Limits on short-range order in an alloy on the bcc lattice

The infinite bcc lattice consists of the integer points (x, y, z) with all three coordinates even or all odd, with metric R² = x² + y² + z². A fraction θ of the sites hold solute atoms (n = 1), and the rest host atoms (n = 0). Each symmetry class of pairs has a mean P = ⟨nᵢnⱼ⟩ and a Warren–Cowley parameter α = (P − θ²)/(θ − θ²).

class | R² | example | pairs per site
1 | 3 | (0,0,0) to (1,1,1) | 4
2 | 4 | (0,0,0) to (2,0,0) | 3
3 | 8 | (0,0,0) to (2,2,0) | 6
5 | 12 | (0,0,0) to (2,2,2) | 4

Bound α₅ from both sides, over all arrangements with (θ, α₁, α₂, α₃) = (1/4, 0.3, 0.6, 0.35), (1/2, −0.5, 0.3, 0.2), (1/2, −0.75, 0.6, 0.75), (2/5, −0.4, 0.4, 0.15) or (2/5, −0.4, 0.05, 0.5).

An inequality that holds in every state of a small cluster can be averaged over all the cluster's symmetry images. That makes it a linear constraint on the moments (θ, P₁, P₂, P₃, P₅) in any configuration, periodic or not. Below, a, b, c, … are the values on a cluster's sites, in order, and brackets give the classes of their pairs. Coexisting domains of periodic structures attain any weighted mean of their moments.

For (1/4, 0.3, 0.6, 0.35), P = (1 + 3α)/16.
Trivially P₁ ≥ 0, so α₁ ≥ −1/3. Let I be the pure host, with moments (0, 0, 0, 0, 0). Let II be solute atoms only at (0,0,0), (2,0,0), (0,2,0), with periods (2,2,2), (2,−2,2), (−2,2,2) (8-site cell, space group Im-3m), with moments (3/8, 0, 1/4, 1/4, 3/8). The mixture (1/3) I + (2/3) II attains it.
On the pair a (0,0,0), b (1,1,1) [in class 1], L₁ = ⟨a(1−b)⟩ = θ − P₁ ≥ 0.
P₁ = θ − L₁ ≤ 1/4, so α₁ ≤ 1. Let III be the pure solute, with moments (1, 1, 1, 1, 1). The mixture (3/4) I + (1/4) III attains it.

Now fix α₁ = 0.3, so that P₁ = 19/160.
Trivially P₂ ≥ 0, so α₂ ≥ −1/3. Let IV be solute atoms only at (0,0,0), (3,1,1), (1,3,1), (2,2,2), (1,1,3), (3,3,3), with periods (4,0,0), (0,4,0), (0,0,4) (16-site cell, space group Pn-3m), with moments (3/8, 1/8, 0, 1/4, 1/8). Let V be solute atoms only where x + y + z ≡ 0, 1 mod 4 (4-site cell, B32 order), with moments (1/2, 1/4, 0, 1/2, 0). The mixture (19/40) I + (1/10) IV + (17/40) V attains it.
On (0,0,0), (2,0,0) [in class 2], L₂ = ⟨b(1−a)⟩ = θ − P₂ ≥ 0.
P₂ = θ − L₂ ≤ 1/4, so α₂ ≤ 1. Let VI be solute atoms only where x ≡ 0 mod 2 (2-site cell, B2 order), with moments (1/2, 0, 1/2, 1/2, 1/2). The mixture (99/160) I + (21/80) VI + (19/160) III attains it.

Now fix α₂ = 0.6, so that P₁ = 19/160 and P₂ = 7/40.
On the right triangle a (0,0,0), b (2,0,0), c (0,2,0) [ab, ac in class 2; bc in 3], the integer N = b+c−a has ⟨N⟩ = θ and ⟨N²⟩ = 3θ − 4P₂ + 2P₃, so N(N−1) ≥ 0 gives L₃ = θ − 2P₂ + P₃ ≥ 0.
P₃ = 2P₂ + L₃ − θ ≥ 1/10, so α₃ ≥ 1/5. Let VII be solute atoms only where z ≡ 0, 1 mod 4 (4-site cell, B11 order), with moments (1/2, 1/4, 1/3, 1/6, 0). The mixture (81/160) I + (3/80) VI + (9/20) VII + (1/160) III attains it.
On (0,0,0), (2,2,0) [in class 3], L₄ = ⟨b(1−a)⟩ = θ − P₃ ≥ 0.
P₃ = θ − L₄ ≤ 1/4, so α₃ ≤ 1. The mixture (93/160) I + (3/16) VI + (3/20) V + (13/160) III attains it.

Now fix α₃ = 0.35, so that P₁ = 19/160, P₂ = 7/40 and P₃ = 41/320.
On (0,0,0), (2,2,0), (0,0,2) [ac in 2; ab in 3; bc in 5], (b+c−a)(b+c−a−1) ≥ 0 gives L₅ = θ − P₂ − P₃ + P₅ ≥ 0.
P₅ = P₂ + P₃ + L₅ − θ ≥ 17/320, so α₅ ≥ −1/20. The mixture (333/640) I + (21/320) VI + (9/320) V + (117/320) VII + (13/640) III attains it.
On a (0,0,0), b (2,0,0), c (0,2,0), d (2,2,0), e (0,0,2), f (2,0,2), g (0,2,2) [ab, ac, ae, bd, bf, cd, cg, ef, eg in 2; ad, af, ag, bc, be, ce, df, dg, fg in 3; bg, cf, de in 5], N = a−b−c+d−e+f+g has ⟨N⟩ = θ and ⟨N²⟩ = 7θ − 18P₂ + 18P₃ − 6P₅, so N(N−1) ≥ 0 gives L₆ = θ − 3P₂ + 3P₃ − P₅ ≥ 0.
P₅ = θ − 3P₂ + 3P₃ − L₆ ≤ 7/64, so α₅ ≤ 1/4. Let VIII be solute atoms only where x − z ≡ 0 mod 4 (2-site cell, space group Cmmm), with moments (1/2, 1/4, 1/6, 1/6, 1/2). The mixture (135/256) I + (51/640) VI + (27/320) VIII + (9/32) VII + (7/256) III attains it. These bounds on α₅ span 23% of a lone pair's range, −1/3 to 1.

For (1/2, −0.5, 0.3, 0.2), P = (1 + α)/4, so P₁ = 1/8, P₂ = 13/40 and P₃ = 3/10.
On (0,0,0), (1,1,1), (2,2,2) [ab, bc in 1; ac in 5], (a+b+c−1)(a+b+c−2) ≥ 0 gives L₇ = 1 − 3θ + 2P₁ + P₅ ≥ 0.
P₅ = 3θ + L₇ − 1 − 2P₁ ≥ 1/4, so α₅ ≥ 0. Let IX be solute atoms only at (1,1,−1), (0,0,0), (0,0,2), (1,1,3), (3,1,3), (0,0,6), with periods (0,2,0), (4,0,0), (1,1,7) (14-site cell, space group C2/m), with moments (3/7, 1/7, 11/42, 5/42, 0). Let X be solute atoms only where 3x − z ≡ 0, 2 mod 8 (4-site cell, space group Imma), with moments (1/2, 1/8, 1/3, 1/4, 1/4). Let XI be host atoms only where z ≡ 0 mod 3 (3-site cell, C11b order), with moments (2/3, 1/3, 5/9, 4/9, 1/3). The mixture (3/80) IX + (67/560) VI + (207/280) X + (7/80) V + (9/560) XI attains it.
On a (1,1,−1), b (0,0,0), c (2,0,0), d (0,2,0), e (1,−1,1), f (−1,1,1), g (1,1,1), k (0,0,2), l (2,2,2) [ab, ac, ad, be, bf, bg, ce, cg, df, dg, ek, fk, gk, gl in 1; ag, bc, bd, bk, eg, fg in 2; ae, af, cd, ck, cl, dk, dl, ef, kl in 3; ak, al, cf, de, el, fl in a further class 4, with R² = 11; bl in 5], N = a+b+c+d+e+f+g+k−l has ⟨N⟩ = 7θ and ⟨N²⟩ = 9θ + 24P₁ + 12P₂ + 6P₃ − 2P₅, so (N−3)(N−4) ≥ 0 gives L₈ = 6 − 20θ + 12P₁ + 6P₂ + 3P₃ − P₅ ≥ 0.
P₅ = 6 − 20θ + 12P₁ + 6P₂ + 3P₃ − L₈ ≤ 7/20, so α₅ ≤ 2/5. Let XII be solute atoms only at (1,1,−1), (0,0,0), (2,0,0), (−2,2,0), (0,2,0), (3,1,1), (−1,3,1), (3,3,1), (−2,0,2), (0,0,2), (0,2,2), (2,2,2), (1,−1,3), (1,1,3), (−1,3,3), (1,1,5), with periods (4,4,0), (4,0,4), (0,4,4) (32-site cell, space group I-42d), with moments (1/2, 3/16, 11/48, 11/48, 5/16). The mixture (1/4) VI + (3/10) X + (2/5) XII + (1/20) VIII attains it. These bounds on α₅ span 20% of a lone pair's range, −1 to 1.

For (1/2, −0.75, 0.6, 0.75), P = (1 + α)/4, so P₁ = 1/16, P₂ = 2/5 and P₃ = 7/16.
P₅ = 3θ + L₇ − 1 − 2P₁ ≥ 3/8, so α₅ ≥ 1/2. The mixture (3/160) IX + (711/1120) VI + (123/560) X + (19/160) V + (9/1120) XI attains it.
On a (1,1,−1), b (0,0,0), c (2,0,0), d (0,2,0), e (1,−1,1), f (−1,1,1), g (1,1,1), k (0,0,2), l (2,2,2), add these lines, whose means follow the arrows:
  5l − 4(a + c + d + e + f + k) − 7(b + g) → −33θ
  4bg + 2(ab + be + bf + cg + dg + gk) + ac + ad + ce + df + ek + fk − 2gl → 20P₁
  2(ag + bc + bd + bk + eg + fg) → 12P₂
  ae + af + cd + ck + dk + ef − (cl + dl + kl) → 3P₃
  −2bl → −2P₅
  ak + cf + de − (al + el + fl) → 0, in class 4
Over 2⁹ states the least sum is −10, so L₉ = 10 − 33θ + 20P₁ + 12P₂ + 3P₃ − 2P₅ ≥ 0.
P₅ = (10 − 33θ + 20P₁ + 12P₂ + 3P₃ − L₉)/2 ≤ 69/160, so α₅ ≤ 29/40. Let XIII be solute atoms only where x − 4y + z ≡ 0, 2, 8 mod 12 (6-site cell, space group Cm), with moments (1/2, 5/24, 1/6, 5/18, 1/4). The mixture (57/80) VI + (9/40) XIII + (1/40) V + (3/80) VIII attains it. These bounds on α₅ span 11% of a lone pair's range, −1 to 1. They rule out α₅ = 0.

For (2/5, −0.4, 0.4, 0.15), P = (4 + 6α)/25, so P₁ = 8/125, P₂ = 32/125 and P₃ = 49/250.
P₅ = 3θ + L₇ − 1 − 2P₁ ≥ 9/125, so α₅ ≥ −11/30. Let XIV be solute atoms only where z ≡ 0 mod 3 (3-site cell, C11b order), with moments (1/3, 0, 2/9, 1/9, 0). The mixture (239/500) XIV + (427/1500) IX + (187/1500) VI + (29/750) X + (37/500) V attains it.
P₅ = θ − 3P₂ + 3P₃ − L₆ ≤ 11/50, so α₅ ≤ 1/4. Let XV be solute atoms only where 2x + z ≡ 0 mod 5 (5-site cell, space group I4/m), with moments (1/5, 0, 1/15, 0, 0). The mixture (3/50) XV + (63/125) XIV + (24/125) VI + (6/25) VIII + (1/250) III attains it. These bounds on α₅ span 37% of a lone pair's range, −2/3 to 1.

For (2/5, −0.4, 0.05, 0.5), P = (4 + 6α)/25, so P₁ = 8/125, P₂ = 43/250 and P₃ = 7/25.
On a (1,−1,−1), b (1,1,−1), c (0,0,0), d (2,0,0), e (0,2,0), f (2,2,0), g (1,−1,1), k (−1,1,1), l (1,1,1), m (3,1,1), o (0,0,2), p (2,0,2), add:
  −2(a + b + e + f + g + k + m + o + p) − 4(c + d + l) → −30θ
  2(ac + ad + ck + cl + dl + dm + el + fl + lo + lp) + bc + bd + be + bf + cg + dg + ek + fm + go + gp + ko + mp → 32P₁
  2(bl + cd + gl) + ce + co + df + dp + ef + op → 12P₂
  −2al → −2P₃
  2(ak + am) → 4P₅
Over 2¹² states the least sum is −8, so L₁₀ = 4 − 15θ + 16P₁ + 6P₂ − P₃ + 2P₅ ≥ 0.
P₅ = (15θ + P₃ + L₁₀ − 4 − 16P₁ − 6P₂)/2 ≥ 14/125, so α₅ ≥ −1/5. Let XVI be solute atoms only where x + y + z ≡ 0 mod 4 (4-site cell, D0₃ order), with moments (1/4, 0, 0, 1/4, 0). Let XVII be solute atoms only at (0,0,0), (2,0,0), (−2,2,0), (2,2,0), (−1,1,1), (1,3,1), (0,−2,2), (−2,0,2), (2,0,2), (1,1,3), (−1,3,3), (0,0,4), with periods (4,4,0), (4,0,4), (0,4,4) (32-site cell, space group F-43m), with moments (3/8, 3/32, 1/16, 1/4, 1/32). Let XVIII be solute atoms only where x + y + z ≡ 0, 2, 4 mod 7 (7-site cell, space group R-3m), with moments (3/7, 1/28, 2/7, 2/7, 3/14). The mixture (26/375) XVI + (136/375) XVII + (196/375) XVIII + (17/375) V only reaches −11/72.
On a (0,0,−2), b (2,0,−2), c (1,−1,−1), d (1,1,−1), e (0,−2,0), f (2,−2,0), g (0,0,0), k (2,0,0), l (0,2,0), m (2,2,0), o (1,−1,1), p (1,1,1), r (0,0,2), s (2,0,2), add:
  −(a + b + e + f + l + m + r + s) − 12(c + d + g + k + o + p) → −80θ
  4(cg + ck + dg + dk + go + gp + ko + kp) + 2(ac + ad + bc + bd + ce + cf + dl + dm + eo + fo + lp + mp + or + os + pr + ps) → 64P₁
  5(ab + ef + lm + rs) + 4(cd + co + dp + gk + op) + ag + bk + eg + fk + gl + gr + km + ks → 48P₂
  4(cp + do) + ak + bg + ek + fg + gm + gs + kl + kr − 2(ae + al + bf + bm + er + fs + lr + ms) → 0, in class 3
  −2(af + am + be + bl + es + fr + ls + mr) → −16P₅
Over 2¹⁴ states the least sum is −24, so L₁₁ = 3 − 10θ + 8P₁ + 6P₂ − 2P₅ ≥ 0.
P₅ = (3 − 10θ + 8P₁ + 6P₂ − L₁₁)/2 ≤ 34/125, so α₅ ≤ 7/15. Let XIX be solute atoms only at (1,1,−1), (0,0,0), (1,−1,1), (−1,1,1), (3,1,1), (−1,3,1), (1,3,1), (2,2,2), (1,−1,3), (−1,1,3), (1,1,3), (−1,3,3), (3,3,3), (1,1,5), with periods (4,4,0), (4,0,4), (0,4,4) (32-site cell, space group Fd-3m), with moments (7/16, 1/16, 1/4, 5/16, 9/32). The mixture (36/125) II + (44/125) IV + (8/25) XIX + (1/25) VI only reaches 17/40. These bounds on α₅ span 40% of a lone pair's range, −2/3 to 1.

The searches whose results were kept took 1 s, with candidate clusters and inequalities already listed.